Stretching zero-point energy of vinylgermane

Consider the 8 bonds of vinylgermane (SMILES C=[CH][GeH3]), leaving out all other motion: 1 is C–C (1.338 Å, a = 1.84 Å⁻¹); 2 is C–Ge (1.952 Å, a = 1.47 Å⁻¹); 3 is C–H (1.098 Å, a = 1.94 Å⁻¹); 4 is C–H (1.097 Å, a = 1.93 Å⁻¹); 5 is C–H (1.096 Å, a = 1.92 Å⁻¹); 6 and 7 are Ge–H (1.545 Å, a = 1.45 Å⁻¹); 8 is Ge–H (1.543 Å, a = 1.45 Å⁻¹). With Δrᵢ a bond's extension and aᵢ its Morse parameter, let xᵢ = aᵢΔrᵢ ∈ ℝ, pᵢ = −i∂/∂xᵢ and yᵢ = 1 − exp(−xᵢ). Wilson's kinetic matrix and B3LYP/def2-SVP force constants, rounded and without couplings under 0.4%, give symmetric matrices g and f. In cm⁻¹, H = p·gp + y·fy, with

p·gp = 9.51p₁² + 3.53p₂² + 68.2p₃² + 67.5p₄² + 66.8p₅² + 35.6(p₆² + p₇² + p₈²) − 4.2p₁p₂ − 4.8p₁p₃ − 5.3(p₁p₄ + p₁p₅) − 3.7p₂p₃ − 0.34(p₂p₆ + p₂p₇) − 0.31p₂p₈ − 4.6p₄p₅ − 0.29p₆p₇ − 0.32(p₆p₈ + p₇p₈),
y·fy = 72700y₁² + 32000y₂² + 36200y₃² + 37000y₄² + 37600y₅² + 31600(y₆² + y₇²) + 31900y₈² + 3000y₁y₂ + 980y₁y₃ + 1300y₁y₄ + 1600y₁y₅ + 470y₂y₃ + 840(y₂y₆ + y₂y₇) + 540y₂y₈ + 390y₆y₇.

Bound its lowest eigenvalue E. All claims are about this model, not about experiment.

Bounds, including any figure marked "at least", are rounded outwards (lower ones down, upper ones up); within lower bounds, ε and d·η/2 are rounded up, and the bonds' energies down. The percentages below come from the printed numbers.

Uncoupled, each bond would be a Morse oscillator with energy √(gᵢᵢfᵢᵢ) − gᵢᵢ/4, in all 829.113 + 335.213 + 1554.204 + 1563.473 + 1568.128 + 2·1051.741 + 1056.764 = 9010.377. Since |2gᵢⱼpᵢpⱼ| ≤ ε(gᵢᵢpᵢ² + gⱼⱼpⱼ²) for ε = |gᵢⱼ|/√(gᵢᵢgⱼⱼ), and likewise for f, paying for the cross terms leaves the shares (0.331, 0.471, 0.785, 0.86, 0.859, 0.974, 0.974, 0.976) of the gᵢᵢ and (0.929, 0.924, 0.983, 0.987, 0.984, 0.979, 0.979, 0.991) of the fᵢᵢ. So E ≥ 460.29 + 221.3 + 1366.86 + 1441.48 + 1442.71 + 2·1027.04 + 1039.36 = 8026.08, and with one quantum in bond 2 the next level is at least 8466.2.

Completing a square with any vector field F(x) gives p·gp ≥ div F − F·g⁻¹F. Take F = N(y − η) for a matrix N with diagonal d, so that div F = Σdᵢ(1 − yᵢ), and put η = f⁻¹d/2. What remains is a quadratic form, and

E ≥ tr N − d·η/2 whenever f − Nᵀg⁻¹N ⪰ 0.

For N = diag(545.9, 184.5, 1445.1, 1481, 1486.2, 1055.4, 1055.4, 1056.6) that matrix has the pivots 34800, 19300, 3010, 2910, 492, 235, 235, 2.49, and E ≥ 8310.1 − 71.08. The choice N = √(gf) makes the matrix vanish. Its trace is half the sum of the harmonic frequencies 610.6, 1644.8, 2119.0, 2119.3, 2135.2, 3116.8, 3147.2, 3219.1, which before their rounding is at least 9056.024. It has d = (818.44, 319.10, 1569.72, 1578.76, 1583.17, 1060.60, 1060.60, 1065.64) and η = (0.00498, 0.00402, 0.0216, 0.0212, 0.0209, 0.0166, 0.0166, 0.0167), whose unrounded values give d·η/2 ≤ 79.491.

From above, take the product of exp(−bᵢ(1 − mᵢ)xᵢ + bᵢyᵢ), with b = (87.43, 95.21, 23.04, 23.41, 23.72, 29.79, 29.79, 29.93) and means ⟨y⟩ = m = (0.00506, 0.00428, 0.0216, 0.0213, 0.021, 0.0166, 0.0166, 0.0167). Its energy is 4465.29 (kinetic) + 4466.13 (variances) + 79.81 (m·fm). Ritz's method multiplies it by polynomials in y. Each distance below is to the best opposite bound, 8976.533 or 8976.629, relative to the anharmonic correction 79.491.

method | bound | distance | time
N diagonal | ≥ 8239.02 | 928% | 30 ms
N on bonds that meet (32 entries) | ≥ 8972.1 | 5.7% | 60 ms
N full (64 entries) | ≥ 8976.533 | 0.12% | 40 ms
degree 0 (1 function) | ≤ 9011.3 | 44% | 50 ms
degree 2 (45 functions) | ≤ 8977.9 | 1.7% | 60 ms
degree 4 (495 functions) | ≤ 8976.68 | 0.18% | 100 ms
degree 6 (3003 functions) | ≤ 8976.629 | 0.12% | 300 ms

Temple's inequality cannot start, since 8466.2 is 510 below the trial energy. So 8976.533 ≤ E ≤ 8976.629 for vinylgermane, and the uncoupled value is too high by at least 33.

Forcing some entries of N to zero, and maximizing its trace again, shows what the 5 kinds of pair with the largest |NᵢⱼNⱼᵢ| are worth; the loss is the fall in the lower bound. Couplings are relative to the geometric mean of the diagonal, and the correlation of the y's is the Ritz state's.

pairs | bonds | in g | in f | correlation | loss
(1,2) | C–C, C–Ge | −0.362 | 0.031 | −0.189 | 190
(1,4) | C–C, C–H | −0.105 | 0.013 | −0.057 | 93
(1,5) | C–C, C–H | −0.105 | 0.015 | −0.058 | 91
(1,3) | C–C, C–H | −0.094 | 0.010 | −0.050 | 89
(2,3) | C–Ge, C–H | −0.119 | 0.007 | −0.052 | 81

For other masses, recalculate the full N, and the Ritz value at degree 6 with b and m adapted to the new g. A deuteron on bond 3 makes g₃₃ = 36.75 and 8562.06 ≤ E ≤ 8562.18. A deuteron on bond 4 makes g₄₄ = 36.37 and 8561.28 ≤ E ≤ 8561.39. A deuteron on bond 5 makes g₅₅ = 35.99 and 8559.90 ≤ E ≤ 8560.01. A deuteron on bond 6 makes g₆₆ = 18.03 and 8675.007 ≤ E ≤ 8675.102. A deuteron on bond 8 makes g₈₈ = 18.03 and 8673.606 ≤ E ≤ 8673.701. In this model deuterium therefore prefers bond 5 (C–H), by at least 1.2 cm⁻¹.

Gaps and ratios use the printed bounds unless stated. Intermediate decimals and uncertified values are each rounded from full precision. The final lower bound is that of the full N, kept to eight decimals.